Is there a gap in a qubit chain with the moves 1001 ↔ 1100 and 1011 ↔ 1101?

Each site of an infinite chain has the states |0⟩, |1⟩, and H = Σhᵢ, where hᵢ acts on 4 consecutive sites as 3P₁ + 2P₂ + (1/2)P₃, with orthogonal projectors on
P₁: |1001⟩ − 2|1100⟩
P₂: 2|1011⟩ + |1101⟩
P₃: the span of |0001⟩, |0011⟩, |1110⟩
Bound Δ, the infimum of the positive spectrum over all finite defects and domain walls between zero-energy states.

All bounds are rounded outwards (lower ones down, upper ones up). The percentage width comes from the printed bounds, as does the percentage after “at least”, which is rounded down.

The moves conserve the count N(1). Up to period 3, the repeating patterns on which no term acts are 0, 1 and 01.

Upper bounds. H maps a finite defect in such patterns only to other shapes and positions of it, and any positive level among these is at least Δ (z is the Bloch phase per step, tried at ±1). A search of hundreds of defects for low levels gave these examples:
- …111 0 111… only hops, in steps of 1. On it 10H = 25 + 8z + 8z⁻¹. At z = −1 this is 9/10.
- …000 1 000… cannot move. On it H = 1/2.
- …0101 1010… only hops, in steps of 2. On it 5H = 10 + 4z + 4z⁻¹. At z = −1 this is 2/5.
- …0101 1 000… reaches more than 1000 shapes. Keeping 3, 10, 40, 200, 1000 of them, always adding the narrowest neighbour (widths up to 3, 17, 77, 397, 1997), and minimizing ⟨H²⟩/⟨H⟩, which ignores zero modes, gives Δ ≤ 0.243, 0.171132, 0.171099, 0.171099, 0.171099.

On 5 sites, h₁+h₂ splits the strings on which it acts into connected classes:
00001 (and 6 more with this spectrum): 1/2
00011: 1
01001 01100 (and 1 more with this spectrum): [[3,−6], [−6,12]]/5, eigenvalues 0, 3
01011 01101 (and 1 more with this spectrum): [[8,4], [4,2]]/5, eigenvalues 0, 2
10011 11001 11100: [[11,−12,0], [−12,30,−12], [0,−12,29]]/10, characteristic polynomial 100x³ − 700x² + 1231x − 381, eigenvalues 0.392, 2.21, 4.40
10111 11011 11101: [[16,8,0], [8,20,8], [0,8,9]]/10, characteristic polynomial 50x³ − 225x² + 258x − 64, eigenvalues 0.343, 1.31, 2.84

On 7 sites, h₁+h₂+h₃+h₄ has these lowest classes:
0010010 0011000 (and 2 more with this spectrum): [[6,−12], [−12,29]]/10, characteristic polynomial 10x² − 35x + 3, eigenvalues (35 − √1105)/20, (35 + √1105)/20
0010110 0011010: [[16,8], [8,9]]/10, characteristic polynomial 10x² − 25x + 8, eigenvalues (25 − √305)/20, (25 + √305)/20
1001001 1001100 1100001 1100100 1110000: [[12,−12,−12,0,0], [−12,35,0,−12,0], [−12,0,29,0,0], [0,−12,0,30,−12], [0,0,0,−12,29]]/10, eigenvalues 0.149, 1.50, 3.08, 3.74, …
1001011 1001101 1100011 1100101 1110001: [[22,8,−12,0,0], [8,15,0,−12,0], [−12,0,34,0,0], [0,−12,0,30,−12], [0,0,0,−12,34]]/10, eigenvalues 0.364, 1.63, 2.66, 4.18, …
1010011 1011001 1011100 1101001 1101100 1110100: [[11,−12,0,0,0,0], [−12,46,−12,8,0,0], [0,−12,45,0,8,0], [0,8,0,10,−12,0], [0,0,8,−12,44,8], [0,0,0,0,8,9]]/10, eigenvalues 0.212, 0.722, 0.970, 3.54, …
1010111 1011011 1011101 1101011 1101101 1110101: [[16,8,0,0,0,0], [8,36,8,8,0,0], [0,8,25,0,8,0], [0,8,0,20,8,0], [0,0,8,8,24,8], [0,0,0,0,8,9]]/10, eigenvalues 0.343, 1.05, 1.56, 2.27, …

Lower bounds. Let εₘ be the least nonzero level of m consecutive terms with open ends. Terms more than 3 apart commute, so their products are ≥ 0, and ‖h‖ ≤ 3. Squaring the block and adding its translates, as Knabe did, then gives Δ ≥ (mεₘ − 3² × 3)/(m − 3), which no length below makes positive. More flexibly, a semidefinite program makes Σᵢⱼhᵢhⱼ/(m − |i − j|) − γΣhᵢ/m + Y⊗1 − 1⊗Y ≥ 0 on the block, where Y acts on the excited states of m − 1 terms, within each class of strings that they connect. Over all translates Y cancels and only distant products are missing, so H² ≥ γH and Δ ≥ γ.
m | largest matrix | εₘ ≥ | in the class of | unknowns in Y | γ | seconds
4 | 6 | 0.0879 | 0010010 | 77 | fails (≈ −0.34) | 0.09
5 | 10 | 0.0879 | 00100100 | 225 | fails (≈ −0.097) | 0.1
6 | 15 | 0.0879 | 001001000 | 633 | 0.0895 | 1
7 | 21 | 0.0879 | 0010010000 | 1766 | 0.171098 | 3
8 | 35 | 0.0879 | 00100100000 | – | not run | 0.3
9 | 56 | 0.0879 | 001001000000 | – | not run | 0.6

What mattered at m = 7. Each version of that inequality is limited by a worst block state (uncertified), whose products at distance 0, 1, … add up to about the best γ, in units of its energy. With Y = 0 it has 3, ≈0, 14, ≈0, 53, ≈0, 30% of its energy on successive terms, whereas Y forces equal shares.
version | % of its energy in the leading parts of h | products by distance | γ
Y = 0 | P₂: 70, P₁: 30 | 2.301, ≈0, −2.945, ≈0, ≈0, ≈0, ≈0 | none
no products beyond distance 3 | P₂: 50, P₁: 29, P₃: 21 | 1.962, ≈0, −2.189, ≈0 | none
full | P₂: 76, P₁: 24 | 2.239, ≈0, −2.067, ≈0, ≈0, ≈0, ≈0 | 0.171098

So 0.171098 ≤ Δ ≤ 0.171099, a width of under 0.001% of the upper bound. The level ε₉ ≤ 0.0880, with 17, 5, 45, 33, ≈0, ≈0, ≈0, ≈0, ≈0% of its energy on successive terms (averaged over its degenerate states), lies at least 48% below Δ: the ends put it inside the bulk gap.